Testing whether energies add for a cosh-type well on the line

(a) A particle on the line has H = −d²/dx² + V with V = (1/4) cosh⁴x + cosh²x − 8 sech⁴x (ħ²/2m = 1). E₀ is its lowest energy. The ground state has no node, so work among even states. Put y = sech²x ∈ (0, 1], so that y′ = −2y tanh x, tanh²x = 1 − y and V = 1/(4y²) + 1/y − 8y². Let e₁ and e₂ be the corresponding energies with V replaced by V₁ = 1/(4y²) and by V₂ = 1/y − 8y². Prove or refute the claim E₀ ≥ e₁ + e₂.
(b) As in (a), with V = (1/2) cosh⁴x + cosh²x − 8 sech⁴x (which becomes 1/(2y²) + 1/y − 8y²), V₁ = −8y² and V₂ = 1/(2y²) + 1/y.
(c) As in (a), with V = cosh⁴x + cosh²x − 8 sech⁴x (which becomes 1/y² + 1/y − 8y²), V₁ = −8y² and V₂ = 1/y² + 1/y.

Bounds are rounded outwards (lower ones down, upper ones up). Percentages and bounds on e₁ + e₂ come from the rounded numbers as printed.

(a) Adding the two Hamiltonians counts the kinetic energy twice, so the claim is not automatic. For real W(x), integrating ‖ψ′ + Wψ‖² by parts gives H = A†A + U, with A = d/dx + W and U = V + W′ − W². As A†A ≥ 0, H ≥ inf U, and a number lies under U if the difference can be written with no negative term.

For V₁. With W = (a/y + b) tanh x, U = (1/4 − a²)/y² + (a² − 2ab + 2a)/y + 2ab − b² − a + (b² + b)y, and inf U is largest near a = 0.500 and b = 0.663. For W = (1/(2y) + 3/4) tanh x,
  W′ = 1/y − 1/2 + 3y/4 and W² = 1/(4y²) + 1/(2y) − 3/16 − 9y/16
  U = 1/(2y) − 5/16 + 21y/16
  y(U − 103/80) = 1/2 − 8y/5 + 21y²/16 = (32/25)(y − 5/8)² + 13y²/400 ≥ 0
so e₁ ≥ 103/80 > 1.28.

For V₂. With W = a tanh x, U = 1/y − a² + (a² + a)y − 8y², and inf U is largest near a = 3.23. For W = (13/4) tanh x,
  W′ = 13y/4 and W² = 169/16 − 169y/16
  U = 1/y − 169/16 + 221y/16 − 8y²
  y(U + 31/8) = 1 − 107y/16 + 221y²/16 − 8y³ = (y − 7/20)²(163/20 − 8y) + (1/16)(y − 1/50)² + 1/625 ≥ 0
so e₂ ≥ −31/8 > −3.88.

For V. The state ψ = (sech x)^a has ⟨yⁿ⁺¹⟩/⟨yⁿ⟩ = 2(a + n)/(2a + 2n + 1), and kinetic energy a²/(2a + 1). So ⟨H⟩ = a²/(2a + 1) + (2a − 1)(2a − 3)/(16(a − 1)(a − 2)) + (2a − 1)/(2(a − 1)) − 32a(a + 1)/((2a + 1)(2a + 3)), which has a minimum near a = 3.65, and a = 4 gives E₀ ≤ 16/9 + 35/96 + 7/6 − 640/99 = −9997/3168 < −3.15.

So E₀ ≤ −3.15 < −2.60 ≤ e₁ + e₂, and the claim is false. Numerically (uncertified) e₁ ≈ 1.439, e₂ ≈ −3.575 and E₀ ≈ −3.180, so the sum is off by 29% of the zero-point energy (3.57).

(b) For V₁. With W = (a + by) tanh x, U = −a² + (a² − 2ab + a − 2b)y + (2ab − b² + 3b − 8)y² + b²y³, and inf U is largest near a = 2.20 and b = 0.980. For W = (11/5 + y) tanh x,
  W′ = y/5 + 3y² and W² = 121/25 − 11y/25 − 17y²/5 − y³
  U = −121/25 + 16y/25 − 8y²/5 + y³
  U + 121/25 = 16y/25 − 8y²/5 + y³ = y(y − 4/5)² ≥ 0
so e₁ ≥ −121/25 = −4.84.

For V₂. With W = (a/y + b) tanh x, U = (1/2 − a²)/y² + (a² − 2ab + 2a + 1)/y + 2ab − b² − a + (b² + b)y, and inf U is largest near a = 0.707 and b = 1.07. For W = (2/(3y) + 1) tanh x,
  W′ = 4/(3y) − 2/3 + y and W² = 4/(9y²) + 8/(9y) − 1/3 − y
  U = 1/(18y²) + 13/(9y) − 1/3 + 2y
  y²(U − 25/8) = 1/18 + 13y/9 − 83y²/24 + 2y³ = 2y(y − 83/96)² + (1/18 − 233y/4608) ≥ 0
so e₂ ≥ 25/8 > 3.12.

For V. The state ψ = (sech x)^a has ⟨yⁿ⁺¹⟩/⟨yⁿ⟩ = 2(a + n)/(2a + 2n + 1), and kinetic energy a²/(2a + 1). So ⟨H⟩ = a²/(2a + 1) + (2a − 1)(2a − 3)/(8(a − 1)(a − 2)) + (2a − 1)/(2(a − 1)) − 32a(a + 1)/((2a + 1)(2a + 3)), which has a minimum near a = 3.88, and a = 4 gives E₀ ≤ 16/9 + 35/48 + 7/6 − 640/99 = −4421/1584 < −2.79.

So E₀ ≤ −2.79 < −1.72 ≤ e₁ + e₂, and the claim is false. Numerically (uncertified) e₁ ≈ −4.817, e₂ ≈ 3.319 and E₀ ≈ −2.806, so the sum is off by 35% of the zero-point energy (3.69).

(c) For V₁. With W = ay tanh x, U = −2ay + (−a² + 3a − 8)y² + a²y³, and inf U is largest near a = 2.89. For W = 3y tanh x,
  W′ = 9y² − 6y and W² = 9y² − 9y³
  U = −6y − 8y² + 9y³
  U + 43/8 = 43/8 − 6y − 8y² + 9y³ = 9y(y − 5/6)² + 7(y − 7/8)² + 1/64 ≥ 0
so e₁ ≥ −43/8 > −5.38.

For V₂. With W = a tanh x, U = 1/y² + 1/y − a² + (a² + a)y, and inf U is largest near a = 1.92. For W = (19/10) tanh x,
  W′ = 19y/10 and W² = 361/100 − 361y/100
  U = 1/y² + 1/y − 361/100 + 551y/100
  y²(U − 361/100) = 1 + y − 361y²/50 + 551y³/100 = (y − 4/5)²(509/500 + 551y/100) + (289/500)(y − 66/85)² ≥ 0
so e₂ ≥ 361/100 = 3.61.

For V. The state ψ = (sech x)^a has ⟨yⁿ⁺¹⟩/⟨yⁿ⟩ = 2(a + n)/(2a + 2n + 1), and kinetic energy a²/(2a + 1). So ⟨H⟩ = a²/(2a + 1) + (2a − 1)(2a − 3)/(4(a − 1)(a − 2)) + (2a − 1)/(2(a − 1)) − 32a(a + 1)/((2a + 1)(2a + 3)), which has a minimum near a = 4.23, and a = 4 gives E₀ ≤ 16/9 + 35/24 + 7/6 − 640/99 = −1633/792 < −2.06.

So E₀ ≤ −2.06 < −1.77 ≤ e₁ + e₂, and the claim is false. Numerically (uncertified) e₁ ≈ −4.817, e₂ ≈ 4.190 and E₀ ≈ −2.090, so the sum is off by 37% of the zero-point energy (3.91).